Three-index conditions on a few orbitals: NCl⁺, (11e, 8o)

The bond length is set to 1.50 Å. H is the Coulomb Hamiltonian of 11 electrons in the 8 natural orbitals of a ²B₁ CASSCF/cc-pVTZ solution, with 6 inner orbitals (4 a₁, 1 b₁, 1 b₂) kept full. This finite model is defined by its integrals in double precision, and its lower bounds say nothing about the continuum.

Orbitals (C2v labels; main atomic weights):
1 (a₁): σ on Cl; Cl 3s 88%
2 (a₁): mainly s (σ); N 2s 81%, Cl 3p 12%
3 (b₁): π; Cl 3p 79%, N 2p 20%
4 (a₁): σ; N 2p 53%, Cl 3p 42%
5 (b₂): π; Cl 3p 68%, N 2p 30%
6 (b₁): π*; N 2p 79%, Cl 3p 20%
7 (b₂): π*; N 2p 68%, Cl 3p 30%
8 (a₁): σ*; Cl 3p 40%, N 2p 36%

The determinant Φ with occupations |22222100⟩ and unpaired spins up lies at −513.4815 hartree. E is H's lowest doublet eigenvalue, in millihartree (mEh) from there, and −E will be called the correlation energy. On which orbitals must T1 and T2′ be imposed to mend the DQG lower bound?

Energy bounds are rounded outwards (lower ones down, upper ones up). The gaps and percentages that follow come from the printed numbers.

⟨H⟩ is linear in the one- and two-electron density matrices (the moments), so its minimum under conditions that every state obeys is a lower bound, here certified in interval arithmetic. The minimizing moments are called the optimum. With annihilators a, occupations n = a†a and their total N, ⟨B†B⟩ ≥ 0 for any linear combination B of monomials aa (D), a†a† (Q) or a†a (G). For aaa (T1) or a†aa (T2), the three-electron terms cancel in ⟨B†B + BB†⟩ ≥ 0. T2′ is ⟨B†B + CC†⟩ ≥ 0, where C is of type a†aa and B adds single annihilators to it. With S_z = S = 1/2, the sum rules are ⟨X(N↑ − 6)⟩ = ⟨X(N↓ − 5)⟩ = ⟨XS₊⟩ = 0 for X = 1 or a†a.

Full CI (252 ²B₁ functions) gives a state Ψ with the leading weights |22222100⟩ 0.918, |22220120⟩ 0.021, |22211111⟩ 0.015, |22121210⟩ 0.014, |22112201⟩ 0.0063, |22202102⟩ 0.0053 and occupations 1.998, 1.986, 1.976, 1.962, 1.915, 1.023, 0.098, 0.042. Ψ proves E ≤ −106.432 and is numerically exact, so a lower bound's gap to that is its own slack. DQG gives E ≥ −115.08 in 0.5 s, a gap of 8.648 mEh, or 8.1% of the correlation energy.

Restricted to k orbitals, T1 and T2′ are matrices with one row for each operator, or C(2k,3) + 2k C(2k,2) + 2k rows. The DQG optimum, with (uncertified) occupations 1.997, 1.982, 1.971, 1.954, 1.906, 1.017, 0.125, 0.048, violates them by over 10⁻⁵ on 8 of the 28 pairs, 40 of the 56 triples and 67 of the 70 quadruples of orbitals. An eigenvalue is the least value of a condition's mean square over B with coefficients of norm 1. Each line below adds the conditions on one of the most violated sets to DQG, or on all sets of a size at once, as separate matrices.
orbitals | rows | lowest eigenvalue | E ≥ | DQG gap closed
{2,8} | 32 | −0.0015 | −115.00 | 0.9%
{2,6} | 32 | −0.00047 | −115.07 | 0.1%
{2,5,7} | 116 | −0.0037 | −114.99 | 1.0%
{2,4,8} | 116 | −0.0029 | −114.57 | 5.9%
{5,6,7} | 116 | −0.0028 | −115.01 | 0.8%
{2,4,5,7} | 288 | −0.0047 | −114.79 | 3.4%
{2,5,7,8} | 288 | −0.0043 | −114.70 | 4.4%
{2,5,6,7} | 288 | −0.0041 | −114.78 | 3.5%
{4,5,7,8} | 288 | −0.0041 | −114.84 | 2.8%
all pairs | 896 | – | −114.98 | 1.2%
all triples | 6496 | – | −114.30 | 9.0%

Now grow the best of those quadruples, 2 [mainly s (σ)], 5 [π], 7 [π*] and 8 [σ*], by adding each time the orbital that exposes the lowest eigenvalue. The DQG optimum violates T1 on the set. Take B₁ = a₅↓a₂↓a₂↑ and B₂ = a₇↓a₇↑a₅↓ (braces are anticommutators).
rounded mean of | Ψ | DQG
{B₁†, B₁} = n₂↑n₂↓n₅↓ + (1−n₂↑)(1−n₂↓)(1−n₅↓) = 1 − n₂↑ − n₂↓ − n₅↓ + n₂↑n₂↓ + n₂↑n₅↓ + n₂↓n₅↓ | 0.951 | 0.952
{B₂†, B₂} = n₅↓n₇↑n₇↓ + (1−n₅↓)(1−n₇↑)(1−n₇↓) | 0.007 | 0.003
{B₁†, B₂} = [n₅↓ + (1−n₅↓)]a†₂↑a†₂↓a₇↓a₇↑ = a†₂↑a†₂↓a₇↓a₇↑ | −0.068 | −0.077
In the last column the cross term's size exceeds the Cauchy–Schwarz limit √(0.952×0.003) = 0.053. For B = B₁ + 9B₂, ⟨B†B + BB†⟩ = 0.952 + 81×0.003 − 18×0.077 = −0.191, against 0.294 in Ψ.
The DQG optimum violates T2′ on the set. Take B₁ = n₂↑a₈↓, B₂ = n₂↓a₈↓ and B₃ = a†₂↑a₈↑a₂↓.
rounded mean of | Ψ | DQG
{B₁†, B₁} = n₂↑n₈↓ + n₂↑(1−n₈↓) = n₂↑ | 0.9935 | 0.9910
{B₂†, B₂} = n₂↓n₈↓ + n₂↓(1−n₈↓) | 0.9927 | 0.9907
{B₃†, B₃} = (1−n₂↑)n₂↓n₈↑ + n₂↑(1−n₂↓)(1−n₈↑) | 0.0010 | −0.0002
{B₁†, B₂} = n₂↑n₂↓n₈↓ + n₂↑n₂↓(1−n₈↓) = n₂↑n₂↓ | 0.9920 | 0.9900
{B₁†, B₃} = −a†₂↑a†₈↓a₂↑a†₂↑a₈↑a₂↓ = −a†₂↑a†₈↓a₈↑a₂↓ | −0.0001 | −0.0010
{B₂†, B₃} = −a†₂↑a₈↑a₂↓a†₂↓a†₈↓a₂↓ = a†₂↑a†₈↓a₈↑a₂↓ | 0.0001 | 0.0010
The last column's −0.0002 for B₃ is already impossible, and the cross terms make it worse. For B = B₁ − B₂ + B₃, ⟨B†B + BB†⟩ = 0.9910 + 0.9907 − 0.0002 − 2×0.9900 − 2×0.0010 − 2×0.0010 = −0.0025, against 0.0028 in Ψ. With 288 rows on {2,5,7,8} (0.6 s), E ≥ −114.70: 4.4% of the DQG gap is closed.

Adding orbital 1, 3, 4 or 6 would expose an eigenvalue of −0.00088, −0.0014, −0.0046 or −0.0037, so 4 [σ] is next. The previous optimum violates T1 on the enlarged set. Take B₁ = a₇↓a₄↑a₂↑, B₂ = a₈↑a₅↓a₂↑ and B₃ = a₈↑a₅↓a₄↑.
rounded mean of | Ψ | optimum
{B₁†, B₁} = n₂↑n₄↑n₇↓ + (1−n₂↑)(1−n₄↑)(1−n₇↓) = 1 − n₂↑ − n₄↑ − n₇↓ + n₂↑n₄↑ + n₂↑n₇↓ + n₄↑n₇↓ | 0.0320 | 0.0355
{B₂†, B₂} = n₂↑n₅↓n₈↑ + (1−n₂↑)(1−n₅↓)(1−n₈↑) | 0.0144 | 0.0125
{B₃†, B₃} = n₄↑n₅↓n₈↑ + (1−n₄↑)(1−n₅↓)(1−n₈↑) | 0.0032 | 0.0007
{B₁†, B₂} = [n₂↑ + (1−n₂↑)]a†₄↑a†₇↓a₈↑a₅↓ = a†₄↑a†₇↓a₈↑a₅↓ | 0.0158 | 0.0177
{B₁†, B₃} = −[n₄↑ + (1−n₄↑)]a†₂↑a†₇↓a₈↑a₅↓ = −a†₂↑a†₇↓a₈↑a₅↓ | 0.0007 | −0.0003
{B₂†, B₃} = [n₅↓n₈↑ − (1−n₅↓)(1−n₈↑)]a†₂↑a₄↑ = −(1 − n₅↓ − n₈↑)a†₂↑a₄↑ | 0.0011 | 0.0026
For B = B₁ − 2B₂ + 3B₃, the last column gives ⟨B†B + BB†⟩ = 0.0355 + 4×0.0125 + 9×0.0007 − 4×0.0177 − 6×0.0003 − 12×0.0026 = −0.0120, against 0.0462 in Ψ.
The previous optimum violates T2′ on the enlarged set. Take B₁ = a†₂↑a₈↓a₄↓ and B₂ = a†₈↑a₈↓a₄↓.
rounded mean of | Ψ | optimum
{B₁†, B₁} = (1−n₂↑)n₄↓n₈↓ + n₂↑(1−n₄↓)(1−n₈↓) = n₂↑ − n₂↑n₄↓ − n₂↑n₈↓ + n₄↓n₈↓ | 0.0018 | 0.0023
{B₂†, B₂} = n₄↓(1−n₈↑)n₈↓ + (1−n₄↓)n₈↑(1−n₈↓) | 0.0013 | −0.0002
{B₁†, B₂} = −[n₄↓n₈↓ − (1−n₄↓)(1−n₈↓)]a†₈↑a₂↑ = (1 − n₄↓ − n₈↓)a†₈↑a₂↑ | −0.0003 | −0.0017
The last column's −0.0002 for B₂ is already impossible, and the cross term makes it worse. For B = B₁ + 2B₂, ⟨B†B + BB†⟩ = 0.0023 − 4×0.0002 − 4×0.0017 = −0.0053, against 0.0058 in Ψ. With 580 rows on {2,4,5,7,8} (0.9 s), E ≥ −113.16: 22% of the DQG gap is closed.

Adding orbital 1, 3 or 6 would expose an eigenvalue of −0.0019, −0.0018 or −0.0028, so 6 [π*] is next. The previous optimum violates T2′ on the enlarged set. For B = a†₆↓a₈↑a₄↑, {B†, B} = n₄↑(1−n₆↓)n₈↑ + (1−n₄↑)n₆↓(1−n₈↑) = n₆↓ − n₄↑n₆↓ + n₄↑n₈↑ − n₆↓n₈↑ has the mean 0.0024 in Ψ, but −0.0016 in that optimum. With 1,024 rows on {2,4,5,6,7,8} (1.3 s), E ≥ −112.33: 32% of the DQG gap is closed.

Adding orbital 1 or 3 would expose an eigenvalue of −0.0022 or −0.0052, so 3 [π] is next. The previous optimum violates T1 on the enlarged set. For B = a₆↓a₆↑a₃↓, {B†, B} = n₃↓n₆↑n₆↓ + (1−n₃↓)(1−n₆↑)(1−n₆↓) = 1 − n₃↓ − n₆↑ − n₆↓ + n₃↓n₆↑ + n₃↓n₆↓ + n₆↑n₆↓ has the mean 0.0010 in Ψ, but −0.0003 in that optimum.
The previous optimum violates T2′ on the enlarged set. Take B₁ = a†₃↓a₇↑a₄↑ and B₂ = a†₆↓a₈↑a₇↑.
rounded mean of | Ψ | optimum
{B₁†, B₁} = (1−n₃↓)n₄↑n₇↑ + n₃↓(1−n₄↑)(1−n₇↑) = n₃↓ − n₃↓n₄↑ − n₃↓n₇↑ + n₄↑n₇↑ | 0.0206 | 0.0257
{B₂†, B₂} = (1−n₆↓)n₇↑n₈↑ + n₆↓(1−n₇↑)(1−n₈↑) | 0.0112 | 0.0092
{B₁†, B₂} = −[n₇↑ + (1−n₇↑)]a†₄↑a†₆↓a₈↑a₃↓ = −a†₄↑a†₆↓a₈↑a₃↓ | −0.0141 | −0.0164
In the last column the cross term's size exceeds the Cauchy–Schwarz limit √(0.0257×0.0092) = 0.0154. For B = B₁ + 2B₂, ⟨B†B + BB†⟩ = 0.0257 + 4×0.0092 − 4×0.0164 = −0.0031, against 0.0090 in Ψ. With 1,652 rows on {2,3,4,5,6,7,8} (2.9 s), E ≥ −110.09: 58% of the DQG gap is closed.

Orbital 1 [σ on Cl] comes last. With 2,496 rows on {1,2,3,4,5,6,7,8} (7.4 s), E ≥ −107.028: 93% of the DQG gap is closed, and 0.596 mEh (0.56% of the correlation energy) is left.

So 7 of the 8 orbitals, with 66% of the rows, bring 62% of what all 8 gain.